Delsarte–Yudin bounds for 117 axes on ℝP³ with the Yukawa repulsion exp(−3r)/r

N = 117 undirected axes in ℝ⁴ act as classical particles. Two at an angle θ have the distance r = sin θ. (As unit quaternions they are orientations of a rigid body, and θ is half the rotation angle.) The energy E sums exp(−3r)/r over all 6786 pairs, and E₀ is its minimum.

Bounds are rounded outwards (lower ones down, upper ones up). Gaps come from the printed bounds, and shares of the gap are rounded so that they add up.

Write exp(−3r)/r as f(t), with t = cos²θ. The zonal polynomials of ℝP³ are P₁ = (4t − 1)/3, P₂ = (16t² − 12t + 1)/5, P₃ = (64t³ − 80t² + 24t − 1)/7, P₄ = (256t⁴ − 448t³ + 240t² − 40t + 1)/9, P₅ = (1024t⁵ − 2304t⁴ + 1792t³ − 560t² + 60t − 1)/11, … By the addition theorem, each structure factor S_k = 1 + (2/117) Σ_pairs P_k(t) is a sum of squares. For h = Σ c_k P_k,
E = 6844.5 c₀ − 58.5 h(1) + Σ_pairs (f − h) + 58.5 Σ_(k≥1) c_k S_k,
so E₀ ≥ 6844.5 c₀ − 58.5 h(1) if h ≤ f and c₁, c₂, … ≥ 0.

Where should h touch f? The uniform moments are ⟨t^j⟩ = 1/4, 1/8, 5/64, 7/128, 21/512, 33/1024, 429/16384, … If S₁ to S_m vanished, a particle's 116 partners would have Σ t^j = 117⟨t^j⟩ − 1 = 113/4, 109/8, 521/64, 691/128, 1945/512, 2837/1024, 33809/16384, … up to j = m. Rule m, the Gauss or Radau quadrature for these sums, puts w partners at each root t of a polynomial. As f's derivatives are nonnegative, its Hermite interpolant there is an h ≤ f. Each has c_k ≥ 0, and proves E₀ ≥ 58.5 Σ w f. The last column is the rule's own 1 + Σ w P_(m+1)(t), which no real configuration can make negative. All entries are calculated from the unrounded t and w.
m | polynomial | t (w) | f(t) | lower bound | S_(m+1)
1 | 464t − 113 | 0.244 (116) | 0.08461 | 574 | −22
2 | t(226t − 109) | 0 (57.43), 0.482 (58.57) | 0.04979, 0.1605 | 717 | −14
3 | 1712t² − 1224t + 97 | 0.091 (82.78), 0.624 (33.22) | 0.06002, 0.2593 | 794.5 | −10
4 | t(1552t² − 1456t + 255) | 0 (37.62), 0.233 (57.22), 0.705 (21.15) | 0.04979, 0.08252, 0.3612 | 832.7 | −6.7
5 | 5248t³ − 6000t² + 1632t − 61 | 0.044 (60.33), 0.350 (40.43), 0.749 (15.25) | 0.05447, 0.1105, 0.4433 | 848.98 | −3.6
6 | t(976t³ − 1272t² + 450t − 37) | 0 (26.09), 0.118 (46.2), 0.419 (30.82), 0.766 (12.89) | 0.04979, 0.06364, 0.1334, 0.4842 | 853.63 | 0.38
At m = 7, 2816t⁴ − 3584t³ + 1200t² − 80t − 1 has a root outside (0, 1). Rule 6 has S₈ = 8.4, S₉ = −4.5, S₁₀ = 1.0, S₁₁ = 0.92, S₁₂ = 1.1.

For an explicit h of degree 4, round the nodes to 0, 0.2, 0.2, 0.7, 0.7 (doubled where h is tangent). Calculated unrounded and shown to 5 decimals, f's divided differences are
order 0: 0.04979, 0.0764, 0.0764, 0.35304, 0.35304
order 1: 0.13309, 0.17589, 0.55327, 1.55523
order 2: 0.214, 0.75475, 2.00393
order 3: 0.77251, 2.49834
order 4: 2.46547
h = 0.04979 + 0.13309t + 0.214t(t − 0.2) + 0.77251t(t − 0.2)² + 2.46547t(t − 0.2)²(t − 0.7)
= 0.04979 + 0.05216t + 0.69394t² − 1.9395t³ + 2.46547t⁴
= 0.13288 + 0.42021 P₁ + 0.42231 P₂ + 0.25977 P₃ + 0.08668 P₄.
Here f − h = t(t − 0.2)²(t − 0.7)² f⁽⁵⁾(ξ)/120 ≥ 0, h(1) = 1.32185 and E₀ ≥ 832.

Rule 6 violates S₉ ≥ 0. Linear programs go further, with h ≤ f proved in interval arithmetic.
degree | k > 6 held at S_k ≈ 0 | nearest shells t (w) with w ≥ 0.01, uncertified | lower bound | next S_k ≤ −0.002 (k ≤ 22) | seconds
9 | 9 | 0.146 (39.05), 0.431 (28.77), 0.768 (12.62) | 853.97 | S₁₀ = −3.6 | 0.04
10 | 9, 10 | 0.219 (23.18), 0.451 (24.75), 0.77 (12.28) | 854.32 | S₁₁ = −2.2 | 0.06
11 | 9, 10, 11 | 0.297 (18.25), 0.474 (19.63), 0.771 (12.03) | 854.53 | S₁₂ = −0.22 | 0.08
12 | 9, 10, 11, 12 | 0.305 (17.98), 0.476 (19.08), 0.772 (12.01) | 854.54 | S₁₄ = −0.26 | 0.05
22 | 9, 10, 11, 14, 17, 18 | 0.312 (17.49), 0.478 (18.64), 0.772 (12) | 854.55 | – | 0.06

The best of 815 numerical descents has, numerically, 61 kinds of site, with t from 0 to 0.824. Its verified energy gives 854.55 ≤ E₀ ≤ 855.83. Random positions average 1083.9, so the correlation energy (the amount that the upper bound saves) is 228.1. Relative to the correlation energy, the gap is 124% at degree 1, 61% at 2, 27% at 3, 10% at 4, 3.0% at 5, 0.96% at 6, 0.82% at 9, 0.66% at 10, 0.57% at 11, 0.57% at 12 and 0.56% at 22.

Of the remaining gap of 1.28, Σ (f − h) supplies 63.8% (all shares are uncertified, and from unrounded values). Here the trial's pairs are assigned to the relaxed optimum's nearest shell in t:
r | partners, relaxed | partners, trial | share of gap
0.478 | 12.0 | 12.48 | 54.7%
0.723 | 18.6 | 17.76 | 8.3%
0.830 | 17.5 | 18.1 | 0.7%
0.927 | 18.1 | 16.6 | 0.1%
0.951 | 18.3 | 17.79 | under 0.1%
0.992 | 21.9 | 19.81 | under 0.1%
1.000 | 9.53 | 13.45 | under 0.1%
The S_k supply 36.2%, with 6.7% from those that the next table leaves out. Forbidding P_k at degree 22 adds the last column to the relative gap. A 0 means zero within the solvers' tolerance.
k | c_k | relaxed S_k | trial S_k | share of gap | loss
1 | 0.482 | 0 | 0.00012 | 0.3% | 204%
2 | 0.545 | 0 | 0.00062 | 1.5% | 108%
4 | 0.256 | 0 | 0.0021 | 2.5% | 23%
5 | 0.114 | 0 | 0.0051 | 2.7% | 9.1%
6 | 0.0301 | 0 | 0.051 | 7.1% | 1.9%
7 | 0 | 1.7 | 2.3 | 0% | 0
8 | 0 | 4.2 | 3.0 | 0% | 0
9 | 0.00559 | 0 | 0.35 | 9.1% | 0.29%
10 | 0.00565 | 0 | 0.24 | 6.3% | 0.24%

No slack term can exceed the gap, so a ground state has every r ≥ 0.19 (by interval bounds on the last f − h; the trial's least is 0.420) and S₁ ≤ 1.28/(58.5c₁) ≤ 0.046.